Density-matrix bounds for singlet BP as its bond stretches, (8e, 8o)

The bond length is set to r = 1.4, 1.66, 2, 2.4, 2.8, 3.3 and 4.1 Å. At each point H is the Coulomb Hamiltonian of 8 electrons in the 8 natural orbitals of a ¹A₁ CASSCF/cc-pVDZ solution, with 6 inner orbitals (4 a₁, 1 b₁, 1 b₂) kept full. This finite model is defined by its integrals in double precision, and its lower bounds say nothing about the continuum.

Orbitals at 1.66 Å (C2v labels; main atomic weights):
1 (a₁): σ; P 3s 60%, B 2s 20%
2 (b₁), 3 (b₂): π; P 3p 61%, B 2p 39%
4 (a₁): σ; P 3p 42%, B 2s 37%
5 (a₁): σ; B 2p 43%, P 3p 28%
6 (b₁), 7 (b₂): π*; B 2p 59%, P 3p 39%
8 (a₁): σ*; B 2p 28%, P 3p 24%, P 3s 14%, non-valence 21%

E(r) is H's lowest singlet eigenvalue, in millihartree (mEh) from −365.212 hartree. The correlation energy will mean its depth below the restricted Hartree–Fock solution of H that is reached from Φ, the closed-shell determinant of these orbitals with most weight in that state. How do the lower bounds hold up along this path, and do MP2 or coupled cluster fall below them?

Energy bounds are rounded outwards (lower ones down, upper ones up), and MP2, CCSD and CCSD(T) energies towards E. The bounds' gaps, and the percentages that follow, come from the printed numbers.

⟨H⟩ is linear in the one- and two-electron density matrices (the moments), so its minimum under conditions that every state obeys is a lower bound, here certified in interval arithmetic. The minimizing moments are called the optimum. With annihilators a, occupations n = a†a and their total N, ⟨B†B⟩ ≥ 0 for any linear combination B of monomials aa (D), a†a† (Q) or a†a (G). For aaa (T1) or a†aa (T2), the three-electron terms cancel in ⟨B†B + BB†⟩ ≥ 0. The moments are spin-invariant, and obey the sum rules ⟨X(N − 8)⟩ = ⟨XS_z⟩ = 0 for X = 1 or a†a.

Full CI gives the trial state Ψ (¹A₁), which is numerically exact, so the gaps below are the lower bounds' own slack.
r | natural occupations | weight of Φ | correlation energy | E ≤
1.4 Å | 1.99 1.93 1.93 1.85 0.14 0.07 0.07 0.01 | 0.86 | 115 | −52.856
1.66 Å | 1.99 1.90 1.90 1.83 0.16 0.10 0.10 0.02 | 0.83 | 137 | −143.93
2 Å | 1.98 1.85 1.85 1.82 0.18 0.15 0.15 0.02 | 0.77 | 153 | −114.12
2.4 Å | 1.99 1.94 1.86 0.99 0.99 0.07 0.07 0.07 | 0.45 | 89.8 | −61.95
2.8 Å | 2.00 1.90 1.83 0.99 0.99 0.15 0.07 0.07 | 0.43 | 99.8 | −32.89
3.3 Å | 2.00 1.89 1.67 0.99 0.99 0.33 0.07 0.07 | 0.39 | 119 | −6.24
4.1 Å | 2.00 1.89 1.32 1.00 1.00 0.68 0.06 0.06 | 0.31 | 159 | 9.88

Lower bounds, with each gap as a share of the correlation energy:
r | DQ | DQG | DQG+T1 | DQG+T1+T2
1.4 Å | −989 (814%) | −80.6 (24%) | −64.44 (10%) | −54.299 (1.3%)
1.66 Å | −1322 (860%) | −178.5 (25%) | −160.79 (12%) | −146.19 (1.6%)
2 Å | −1602 (972%) | −160.5 (30%) | −142.5 (19%) | −118.55 (2.9%)
2.4 Å | −1800 (1935%) | −113.0 (57%) | −98.6 (41%) | −72.74 (12%)
2.8 Å | −1987 (1958%) | −72.9 (40%) | −61.0 (28%) | −39.36 (6.5%)
3.3 Å | −2175 (1822%) | −36.8 (26%) | −27.8 (18%) | −12.12 (4.9%)
4.1 Å | −2412 (1523%) | −9.78 (12%) | −5.08 (9.4%) | 3.93 (3.7%)
mean seconds | 0.09 | 0.2 | 0.4 | 2.3

Next is the DQG optimum, uncertified. An eigenvalue is the least value of a condition's mean square over B with coefficients of norm 1 (– if above −10⁻⁵). At 1.66 Å, 2 Å, 2.4 Å, 2.8 Å, 3.3 Å and 4.1 Å another singlet is so close that the optimum may resemble a mixture of states.
r | DQG gap | largest difference from Ψ's occupations | T1 eigenvalue | T2 eigenvalue | gap closed by T1
1.4 Å | 27.744 | 0.067 | −0.022 | −0.027 | 58%
1.66 Å | 34.57 | 0.22 | −0.031 | −0.036 | 51%
2 Å | 46.38 | 0.57 | −0.046 | −0.066 | 39%
2.4 Å | 51.05 | 0.48 | −0.042 | −0.068 | 28%
2.8 Å | 40.01 | 0.40 | −0.048 | −0.076 | 30%
3.3 Å | 30.56 | 0.20 | −0.057 | −0.092 | 29%
4.1 Å | 19.66 | 0.15 | −0.072 | −0.12 | 24%

At 1.66 Å, Ψ has the leading weights |22220000⟩ 0.826, |22202000⟩ 0.039, |21211100⟩ 0.024 (digits are occupations of that point's natural orbitals, in order). The DQG optimum violates T2, for example on orbitals 3 [π] and 6, 7 [π*]. For B = a†₆↑a₇↑a₃↑ (braces are anticommutators), {B†, B} = n₃↑(1−n₆↑)n₇↑ + (1−n₃↑)n₆↑(1−n₇↑) = n₆↑ − n₃↑n₆↑ + n₃↑n₇↑ − n₆↑n₇↑ has the mean 0.013 in Ψ, but −0.010 in that optimum. Alone, this inequality gives E ≥ −178.3, closing 0.6% of the gap.

That optimum also violates T1, for example on orbitals 3 [π] and 7 [π*]. For B = a₇↑a₃↓a₃↑, {B†, B} = n₃↑n₃↓n₇↑ + (1−n₃↑)(1−n₃↓)(1−n₇↑) = 1 − n₃↑ − n₃↓ − n₇↑ + n₃↑n₃↓ + n₃↑n₇↑ + n₃↓n₇↑ has the mean 0.006 in Ψ, but −0.011 in that optimum. Alone, this inequality gains next to nothing.

At 2.4 Å, where the DQG gap is largest in mEh, Ψ has the leading weights |22202000⟩ 0.445, |22220000⟩ 0.445, |22002200⟩ 0.012. The DQG optimum violates T2, for example on orbitals 3 [σ on B] and 4, 5 [P 3pπ]. For B = a†₃↓a₅↑a₄↑, {B†, B} = (1−n₃↓)n₄↑n₅↑ + n₃↓(1−n₄↑)(1−n₅↑) = n₃↓ − n₃↓n₄↑ − n₃↓n₅↑ + n₄↑n₅↑ has the mean 0.013 in Ψ, but −0.015 in that optimum. Alone, this inequality gives E ≥ −112.8, closing 0.4% of the gap.

That optimum also violates T1, for example on orbitals 2 [σ], 3 [σ on B] and 8 [σ*]. Take B₁ = a₈↑a₃↓a₃↑ and B₂ = a₈↑a₃↓a₂↑.
rounded mean of | Ψ | DQG
{B₁†, B₁} = n₃↑n₃↓n₈↑ + (1−n₃↑)(1−n₃↓)(1−n₈↑) = 1 − n₃↑ − n₃↓ − n₈↑ + n₃↑n₃↓ + n₃↑n₈↑ + n₃↓n₈↑ | 0.073 | 0.032
{B₂†, B₂} = n₂↑n₃↓n₈↑ + (1−n₂↑)(1−n₃↓)(1−n₈↑) | 0.010 | 0.007
{B₁†, B₂} = [n₃↓n₈↑ − (1−n₃↓)(1−n₈↑)]a†₃↑a₂↑ = −(1 − n₃↓ − n₈↑)a†₃↑a₂↑ | −0.023 | −0.028
In the last column the cross term's size exceeds the Cauchy–Schwarz limit √(0.032×0.007) = 0.015. For B = B₁ + B₂, ⟨B†B + BB†⟩ = 0.032 + 0.007 − 2×0.028 = −0.017, against 0.037 in Ψ. Alone, this 2×2 block gains next to nothing.

At 4.1 Å, Ψ has the leading weights |22202000⟩ 0.311, |22220000⟩ 0.311, |22002200⟩ 0.160. The DQG optimum violates T2, for example on orbitals 2 [B 2sσ], 3 [σ] and 6 [σ*]. Take B₁ = a†₂↓a₃↑a₂↑ and B₂ = a†₂↓a₆↑a₂↑.
rounded mean of | Ψ | DQG
{B₁†, B₁} = n₂↑(1−n₂↓)n₃↑ + (1−n₂↑)n₂↓(1−n₃↑) = n₂↓ − n₂↑n₂↓ + n₂↑n₃↑ − n₂↓n₃↑ | 0.000 | 0.009
{B₂†, B₂} = n₂↑(1−n₂↓)n₆↑ + (1−n₂↑)n₂↓(1−n₆↑) | 0.000 | 0.004
{B₁†, B₂} = [n₂↑(1−n₂↓) − (1−n₂↑)n₂↓]a†₃↑a₆↑ = (n₂↑ − n₂↓)a†₃↑a₆↑ | 0.000 | −0.030
In the last column the cross term's size exceeds the Cauchy–Schwarz limit √(0.009×0.004) = 0.006. For B = B₁ + B₂, ⟨B†B + BB†⟩ = 0.009 + 0.004 − 2×0.030 = −0.047, against 0.000 in Ψ. Alone, this 2×2 block, the better of two tried, gives E ≥ −9.36, closing 2.1% of the gap.

MP2, CCSD (iterated from the CISD amplitudes) and CCSD(T) are floating-point values for the same H, on the restricted Hartree–Fock solution that Φ relaxes to. A ? means that the printed bounds do not decide. Unmarked values lie above E.
r | HOMO–LUMO gap (hartree) | MP2 | CCSD | CCSD(T)
1.4 Å | 0.39 | −27.0 | −46.7 | −51.49
1.66 Å | 0.32 | −122.9 | −136.2 | −141.6
2 Å | 0.27 | −89.1 | −103.5 | −111.3
2.4 Å | 0.28 | −18.4 | −54.6 | −58.1
2.8 Å | 0.29 | 17.3 | −26.2 | −29.5
3.3 Å | 0.27 | 55.3 | −3.6 | −5.06
4.1 Å | 0.19 | 88.5 | 9.88 ? | 9.85 ?
None of the values shown falls below a lower bound.

One point's lower bound and another's upper bound enclose E(4.1 Å) − E(1.66 Å), which the trial energies put at 153.81.
conditions | at least | at most | width over that
DQG | −9.78 − (−143.93) = 134.15 | 9.88 − (−178.5) = 188.38 | 35%
DQG+T1 | −5.08 − (−143.93) = 138.85 | 9.88 − (−160.79) = 170.67 | 21%
DQG+T1+T2 | 3.93 − (−143.93) = 147.86 | 9.88 − (−146.19) = 156.07 | 5.3%
DQG+T1 proves that 1.66 Å is the lowest of these points in this orbital space, whereas DQG cannot rule out 2 Å.